Bound states of a tree with ten attractive vertices and two leads

The wires are BC, HK, KL of length 1; AB, BE, DF, FI, MN of length 2; BD, EG, FH, HJ, KM of length 3. Half-infinite leads start at G and L. A continuous ψ has the energy ∫ψ′² + Σαψ(vertex)², with α = −3/2 at C, G, K, L and M; α = −1 at E, F and J; α = −1/2 at D and H; α = 0 at A, B, I and N. Count the levels λ = −κ² below the continuum, and bound them.

Bounds on λ and κ are rounded outwards (lower ones down, upper ones up), and for the supersolution κ coth κℓ is rounded down and κ/sinh κℓ up. Percentages and factors come from the printed bounds, and are rounded up.

For given vertex values, named after the vertices, the least energy is approached with ψ linear on the wires and nearly constant on the leads:

A²/2 + 7B²/3 − C²/2 + D²/3 − E²/6 + F²/3 − 7G²/6 + 7H²/6 + I²/2 − 2J²/3 + 5K²/6 − L²/2 − 2M²/3 + N²/2 − AB − 2BC − 2BD/3 − BE − DF − 2EG/3 − 2FH/3 − FI − 2HJ/3 − 2HK − 2KL − 2KM/3 − MN
= (1/2)(A − B)² − (1/2)(C + 2B)² − (7/6)(G + 2E/7)² − (1/14)(E + 7B)² + (22/3)(B − D/22)² + (7/22)(D − 11F/7)² + (1/2)(I − F)² − (20/21)(F + 7H/20)² − (2/3)(J + H/2)² + (29/20)(H − 20K/29)² − (1/2)(L + 2K)² + (373/174)(K − 58M/373)² − (268/373)(M + 373N/536)² + (909/1072)N².

With seven negative squares, there are exactly seven negative levels.

Cutting every wire at its midpoint lowers all levels, and forcing ψ = 0 at a vertex's neighbours raises the lowest. Either way, each attractive vertex is left at the centre of a star, whose κ solves one equation.

vertex | cut star | pinned star
C | κ[tanh(κ/2)] = 3/2, κ ≤ 1.981 | κ[coth(κ)] = 3/2, κ ≥ 1.28
D | κ[tanh(κ) + tanh(3κ/2)] = 1/2, κ ≤ 0.475 | unbound: Σ1/ℓ = 5/6 ≥ 1/2
E | κ[tanh(κ) + tanh(3κ/2)] = 1, κ ≤ 0.714 | κ[coth(2κ) + coth(3κ)] = 1, κ ≥ 0.323
F | κ[2 tanh(κ) + tanh(3κ/2)] = 1, κ ≤ 0.576 | unbound: Σ1/ℓ = 4/3 ≥ 1
G | κ[1 + tanh(3κ/2)] = 3/2, κ ≤ 0.816 | κ[1 + coth(3κ)] = 3/2, κ ≥ 0.741
H | κ[tanh(κ/2) + 2 tanh(3κ/2)] = 1/2, κ ≤ 0.397 | unbound: Σ1/ℓ = 5/3 ≥ 1/2
J | κ[tanh(3κ/2)] = 1, κ ≤ 1.082 | κ[coth(3κ)] = 1, κ ≥ 0.994
K | κ[2 tanh(κ/2) + tanh(3κ/2)] = 3/2, κ ≤ 0.884 | unbound: Σ1/ℓ = 7/3 ≥ 3/2
L | κ[1 + tanh(κ/2)] = 3/2, κ ≤ 1.021 | κ[1 + coth(κ)] = 3/2, κ ≥ 0.437
M | κ[tanh(κ) + tanh(3κ/2)] = 3/2, κ ≤ 0.93 | κ[coth(2κ) + coth(3κ)] = 3/2, κ ≥ 0.692

So −3.93 ≤ λ₁ ≤ −1.63.

For given vertex values, the least energy plus κ²∫ψ² is a quadratic form. Its matrix Q has the diagonal α + κ×(leads) + Σκ coth κℓ and the off-diagonals −κ/sinh κℓ. At κ = 1.42, (κ coth κℓ, κ/sinh κℓ) is (1.596, 0.730) for ℓ = 1; (1.429, 0.167) for ℓ = 2; (1.420, 0.041) for ℓ = 3. Rounded down and applied to (1, 3, 23, 1, 1, 1, 1, 1, 1, 1, 1, 1, 1, 1), Q gives

A: 1.429×1 − 0.167×3 = 0.928
B: 5.874×3 − 0.167×(1 + 1) − 0.730×23 − 0.041×1 = 0.457
C: 0.096×23 − 0.730×3 = 0.018
D: 2.349×1 − 0.041×3 − 0.167×1 = 2.059
E: 1.849×1 − 0.167×3 − 0.041×1 = 1.307
F: 3.278×1 − 0.167×(1 + 1) − 0.041×1 = 2.903
G: 1.340×1 − 0.041×1 = 1.299
H: 3.936×1 − 0.041×(1 + 1) − 0.730×1 = 3.124
I: 1.429×1 − 0.167×1 = 1.262
J: 0.420×1 − 0.041×1 = 0.379
K: 3.112×1 − 0.730×(1 + 1) − 0.041×1 = 1.611
L: 1.516×1 − 0.730×1 = 0.786
M: 1.349×1 − 0.041×1 − 0.167×1 = 1.141
N: 1.429×1 − 0.167×1 = 1.262

Such a positive vector with no negative row (a supersolution) makes Q positive semidefinite, so λ₁ ≥ −2.0164. In general Q has one negative pivot for each level below −κ². Take the pivots from A to N.

At κ = 1.415 they are 1.42, 5.84, 0.0011, 2.32, 1.41, 3.25, 1.33, 3.92, 1.42, 0.415, 2.96, 1.33, 1.34, 1.40, and at 1.414 the negative one is E's −0.97, so −2.0023 ≤ λ₁ ≤ −1.9993.
At κ = 1 they are 1.04, 4.32, −0.355, 1.54, 1.03, 2.03, 0.495, 2.82, 1.00, 0.0014, 1.24, 0.229, 0.514, 0.889, and at 0.999 the negative ones are C's −0.36 and K's −0.20, so −1.0000 ≤ λ₂ ≤ −0.9980.
At κ = 0.847 they are 0.906, 3.78, −0.481, 1.26, 0.748, 1.59, 0.180, 2.43, 0.841, −0.150, 1.50, 0.049, 0.124, 0.071, and at 0.846 the negative ones are C's −0.48, J's −0.15 and N's −0.0063, so −0.7175 ≤ λ₃ ≤ −0.7157.
At κ = 0.763 they are 0.839, 3.50, −0.549, 1.11, 0.598, 1.35, 0.00098, 2.23, 0.748, −0.232, 1.30, −0.187, 0.163, 0.094, and at 0.762 the negative ones are C's −0.55, G's −0.0012, J's −0.23 and L's −0.19, so −0.5822 ≤ λ₄ ≤ −0.5806.
At κ = 0.757 they are 0.834, 3.48, −0.554, 1.10, 0.587, 1.33, −0.012, 2.21, 0.741, −0.238, 1.28, −0.205, 0.149, 0.013, and at 0.756 the negative ones are C's −0.56, G's −0.014, J's −0.24, L's −0.21 and N's −0.0019, so −0.5731 ≤ λ₅ ≤ −0.5715.
At κ = 0.416 they are 0.610, 2.44, −0.830, 0.586, 0.056, 0.365, −1.82, 1.35, −0.0036, 0.471, −13.7, 0.042, −0.402, 1.11, and at 0.415 the negative ones are C's −0.83, G's −1.9, I's −0.010, J's −0.20, L's −0.11 and M's −0.40, so −0.17306 ≤ λ₆ ≤ −0.17222.
At κ = 0.265 they are 0.546, 2.10, −0.942, 0.425, −0.111, −0.030, 0.350, 1.15, 0.045, −0.793, −0.634, 1.33, −0.576, 0.942, and at 0.264 the negative ones are C's −0.94, E's −0.11, F's −0.033, I's −0.20, J's −0.63, L's −1.7 and M's −0.57, so −0.07023 ≤ λ₇ ≤ −0.06969.

Against those upper bounds, κ² of the deepest cut stars overstates the binding energies by at most 97%, 18%, 46%, 49%, 37%, a factor of 3.9 and a factor of 7.4, and the supersolution, with κ set just above the numerical ground state's, overstates the first by at most 0.86%.